Frustration among ten commuting Pauli strings on five qubits

Each site has a spin ½ with Pauli matrices X, Y, Z, and a string is a product of these. Using the relations among its commuting terms, find the lowest eigenvalue E₀ of
  (a) H = −2Z₁X₂ − 3Z₁X₃ + 5Z₁Y₄ + 3Z₁Z₅ − 5X₂X₃ + 2X₂Y₄ − 5X₂Z₅ − 2X₃Y₄ + 3X₃Z₅ − 2Y₄Z₅
  (b) H = −4X₁Y₃ − 4X₁Y₄ − 2X₁Z₅ − 4Y₂Y₃ − 2Y₂Y₄ − 5Y₂Z₅ + 5Y₃Y₄ + 2Y₃Z₅ − 3Y₄Z₅ − 2X₁Y₃Y₄Z₅
  (c) H = X₁X₂ − X₁Y₃ + X₁X₄ + X₁Z₅ − X₂Y₃ + X₂X₄ − X₂Z₅ − Y₃X₄ + Y₃Z₅ − X₄Z₅
  (d) H = −Z₁Z₂ − Z₁X₃ − Z₁X₄ + Z₁Z₅ − Z₂X₃ − Z₂X₄ − Z₂Z₅ + X₃X₄ − X₃Z₅ − Z₂X₃X₄Z₅

(a) Give each string the sign that H favours: g₁ = Z₁X₂, g₂ = Z₁X₃, g₃ = −Z₁Y₄, g₄ = −Z₁Z₅, g₅ = X₂X₃, g₆ = −X₂Y₄, g₇ = X₂Z₅, g₈ = X₃Y₄, g₉ = −X₃Z₅, g₁₀ = Y₄Z₅. With the projectors uₖ = (1 − gₖ)/2,
  H = −32 + 4u₁ + 6u₂ + 10u₃ + 6u₄ + 10u₅ + 4u₆ + 10u₇ + 4u₈ + 6u₉ + 4u₁₀.

Where a product is −1, at least one factor is −1. Among the frustrated products are
  g₁g₄g₇ = (−X₂Z₅)(X₂Z₅) = −1, so u₁ + u₄ + u₇ ≥ 1
  g₂g₃g₈ = (−X₃Y₄)(X₃Y₄) = −1, so u₂ + u₃ + u₈ ≥ 1
  g₅g₇g₉ = (X₃Z₅)(−X₃Z₅) = −1, so u₅ + u₇ + u₉ ≥ 1
With weights 4, 4 and 6 they add up to 4u₁ + 4u₂ + 4u₃ + 4u₄ + 6u₅ + 10u₇ + 4u₈ + 6u₉ ≥ 14. No coefficient exceeds H's, so E₀ ≥ −32 + 14 = −18.

The strings g₁, g₂, g₃ and g₄ are independent, so some state has g₁ = g₂ = g₃ = g₄ = 1. In it
  g₅ = g₁g₂ = 1
  g₆ = g₁g₃ = 1
  g₇ = −g₁g₄ = −1
  g₈ = −g₂g₃ = −1
  g₉ = g₂g₄ = 1
  g₁₀ = g₃g₄ = 1
It pays for g₇ and g₈, and has energy −32 + 10 + 4 = −18. The bounds meet, so E₀ = −18.

(b) Let g₁ = X₁Y₃, g₂ = X₁Y₄, g₃ = X₁Z₅, g₄ = Y₂Y₃, g₅ = Y₂Y₄, g₆ = Y₂Z₅, g₇ = −Y₃Y₄, g₈ = −Y₃Z₅, g₉ = Y₄Z₅, g₁₀ = X₁Y₃Y₄Z₅. Then
  H = −33 + 8u₁ + 8u₂ + 4u₃ + 8u₄ + 4u₅ + 10u₆ + 10u₇ + 4u₈ + 6u₉ + 4u₁₀.

Among the frustrated products are
  g₁g₂g₇ = (Y₃Y₄)(−Y₃Y₄) = −1, so u₁ + u₂ + u₇ ≥ 1
  g₃g₇g₁₀ = (−X₁Y₃Y₄Z₅)(X₁Y₃Y₄Z₅) = −1, so u₃ + u₇ + u₁₀ ≥ 1
  g₄g₅g₇ = (Y₃Y₄)(−Y₃Y₄) = −1, so u₄ + u₅ + u₇ ≥ 1
  g₄g₆g₈ = (Y₃Z₅)(−Y₃Z₅) = −1, so u₄ + u₆ + u₈ ≥ 1
With weights 2, 4, 4 and 4 they add up to 2u₁ + 2u₂ + 4u₃ + 8u₄ + 4u₅ + 4u₆ + 10u₇ + 4u₈ + 4u₁₀ ≥ 14, so E₀ ≥ −33 + 14 = −19.

The strings g₁, g₂, g₃ and g₄ are independent, so some state has g₁ = g₂ = g₃ = g₄ = 1. In it
  g₅ = g₁g₂g₄ = 1
  g₆ = g₁g₃g₄ = 1
  g₇ = −g₁g₂ = −1
  g₈ = −g₁g₃ = −1
  g₉ = g₂g₃ = 1
  g₁₀ = g₁g₂g₃ = 1
It pays for g₇ and g₈, and has energy −33 + 10 + 4 = −19. The bounds meet, so E₀ = −19.

(c) Let g₁ = −X₁X₂, g₂ = X₁Y₃, g₃ = −X₁X₄, g₄ = −X₁Z₅, g₅ = X₂Y₃, g₆ = −X₂X₄, g₇ = X₂Z₅, g₈ = Y₃X₄, g₉ = −Y₃Z₅, g₁₀ = X₄Z₅. Then
  H = −10 + 2u₁ + 2u₂ + 2u₃ + 2u₄ + 2u₅ + 2u₆ + 2u₇ + 2u₈ + 2u₉ + 2u₁₀.

Among the frustrated products are
  g₁g₂g₅ = (−X₂Y₃)(X₂Y₃) = −1, so u₁ + u₂ + u₅ ≥ 1
  g₁g₃g₆ = (X₂X₄)(−X₂X₄) = −1, so u₁ + u₃ + u₆ ≥ 1
  g₂g₃g₈ = (−Y₃X₄)(Y₃X₄) = −1, so u₂ + u₃ + u₈ ≥ 1
  g₅g₇g₉ = (Y₃Z₅)(−Y₃Z₅) = −1, so u₅ + u₇ + u₉ ≥ 1
  g₆g₇g₁₀ = (−X₄Z₅)(X₄Z₅) = −1, so u₆ + u₇ + u₁₀ ≥ 1
  g₈g₉g₁₀ = (−X₄Z₅)(X₄Z₅) = −1, so u₈ + u₉ + u₁₀ ≥ 1
With weights 1, 1, 1, 1, 1 and 1 they add up to 2u₁ + 2u₂ + 2u₃ + 2u₅ + 2u₆ + 2u₇ + 2u₈ + 2u₉ + 2u₁₀ ≥ 6, so E₀ ≥ −10 + 6 = −4.

The strings g₁, g₂, g₃ and g₄ are independent, so some state has g₁ = g₂ = g₃ = g₄ = 1. In it
  g₅ = −g₁g₂ = −1
  g₆ = −g₁g₃ = −1
  g₇ = g₁g₄ = 1
  g₈ = −g₂g₃ = −1
  g₉ = g₂g₄ = 1
  g₁₀ = g₃g₄ = 1
It pays for g₅, g₆ and g₈, and has energy −10 + 2 + 2 + 2 = −4. The bounds meet, so E₀ = −4.

(d) Let g₁ = Z₁Z₂, g₂ = Z₁X₃, g₃ = Z₁X₄, g₄ = −Z₁Z₅, g₅ = Z₂X₃, g₆ = Z₂X₄, g₇ = Z₂Z₅, g₈ = −X₃X₄, g₉ = X₃Z₅, g₁₀ = Z₂X₃X₄Z₅. Then
  H = −10 + 2u₁ + 2u₂ + 2u₃ + 2u₄ + 2u₅ + 2u₆ + 2u₇ + 2u₈ + 2u₉ + 2u₁₀.

Among the frustrated products are
  g₁g₄g₇ = (−Z₂Z₅)(Z₂Z₅) = −1, so u₁ + u₄ + u₇ ≥ 1
  g₅g₆g₈ = (X₃X₄)(−X₃X₄) = −1, so u₅ + u₆ + u₈ ≥ 1
With weights 2 and 2 they add up to 2u₁ + 2u₄ + 2u₅ + 2u₆ + 2u₇ + 2u₈ ≥ 4, so E₀ ≥ −10 + 4 = −6.

The strings g₁, g₂, g₃ and g₄ are independent, so some state has g₁ = g₂ = g₃ = 1, g₄ = −1. In it
  g₅ = g₁g₂ = 1
  g₆ = g₁g₃ = 1
  g₇ = −g₁g₄ = 1
  g₈ = −g₂g₃ = −1
  g₉ = −g₂g₄ = 1
  g₁₀ = −g₁g₂g₃g₄ = 1
It pays for g₄ and g₈, and has energy −10 + 2 + 2 = −6. The bounds meet, so E₀ = −6.